Slowest relaxation of a stirred mixture of 4 species

N particles react by
2A ⇌ B + D, k = 2 forward, 4 back
A + B ⇌ 2C, k = 1 forward, 2 back
A + D ⇌ 2C, k = 1 forward, 4 back
2B ⇌ 2C, k = 1 forward, 1 back
B + C ⇌ 2C, k = 2 forward, 2 back
B + C ⇌ 2D, k = 4 forward, 1 back
B + D ⇌ 2C, k = 1 forward, 2 back
at rates k·nn′/N, or k·n(n − 1)/N for like reactants. Bound the master equation's least nonzero decay rate Δ, over all compositions, as N → ∞.

All bounds are rounded outwards (lower ones down, upper ones up). The percentage width comes from the printed bounds.

Write dp/dt = −Hp/N. Detailed balance holds at A:B:C:D = 2:1:1:2, so H is similar to a sum of positive terms hᵢⱼ, one for each pair of particles. Two particles: H = [[4,0,0,0,0,−4,0,0], [0,1,0,0,0,0,−4,0], [0,0,1,0,0,0,−8,0], [0,0,0,2,0,0,−2,0], [0,0,0,0,6,0,−4,−2], [−4,0,0,0,0,5,−4,0], [0,−1,−1,−2,−2,−1,22,0], [0,0,0,0,−4,0,0,2]] on AA,AB,AD,BB,BC,BD,CC,DD; and H = 0 on any other pair. So a pair term has norm at most 23.419.

Upper bounds. The fractions obey a′ = −4a² − ab − ad + 8bd + 6c², b′ = 2a² − ab − 2b² − 6bc − 5bd + 8c² + d², c′ = 2ab + 2ad + 2b² − 2bc + 2bd − 20c² + d², d′ = 2a² − ad + 8bc − 5bd + 6c² − 2d². Near an equilibrium, linear observables are eigenfunctions up to an error of order 1/√N, so each nonzero eigenvalue x of the linearized dynamics is at least Δ. Its matrix is minus the Jacobian. For example, by composition A:B:C:D,
2:1:1:2 has [[19,−14,−12,−6], [−7,22,−10,1], [−6,−10,42,−10], [−6,2,−20,15]]/6, x(36x³ − 588x² + 2877x − 4138) = 0, so Δ ≤ 2.600.

Lower bounds. H² sums products of pair terms that coincide (≥ 0), share one particle (T) or are disjoint (R ≥ 0). If T + tR ≥ κH for n particles and some fixed t, averaging over the n-subsets of N particles gives T + tR(n − 3)/(N − 3) ≥ κH(N − 2)/(n − 2). For large N the left side is at most H², so Δ ≥ κ/(n − 2).

Lower bounds on Δ as n grows. Knabe's version uses only the n-particle gap ε and the pair term's norm, and the other columns are κ/(n − 2):
n | largest matrix | gap ε of H ≥ | Knabe (ε − 23.419)/(n − 2) | t = 0 | t = 1 | t = 100 | seconds
3 | 20 | 0.6612 | none | fails (≈ −9.1) | fails (≈ −9.1) | fails (≈ −9.1) | 0.02
4 | 35 | 2.086 | none | fails (≈ −4.4) | fails (≈ −3.1) | 0.123 | 0.03
5 | 56 | 4.275 | none | fails (≈ −2.4) | fails (≈ −1.1) | 2.42 | 0.03
7 | 120 | 10.28 | none | fails (≈ −0.80) | 0.522 | 2.560 | 0.06
10 | 286 | 21.56 | none | 0.0591 | 1.49 | 2.581 | 0.4

So 2.581 ≤ Δ ≤ 2.600, a width of 0.73% of the upper bound. A worst state (uncertified) at n = 10, t = 100 has mean composition 31:19:15:35%, against 33:17:17:33% for the best equilibrium above.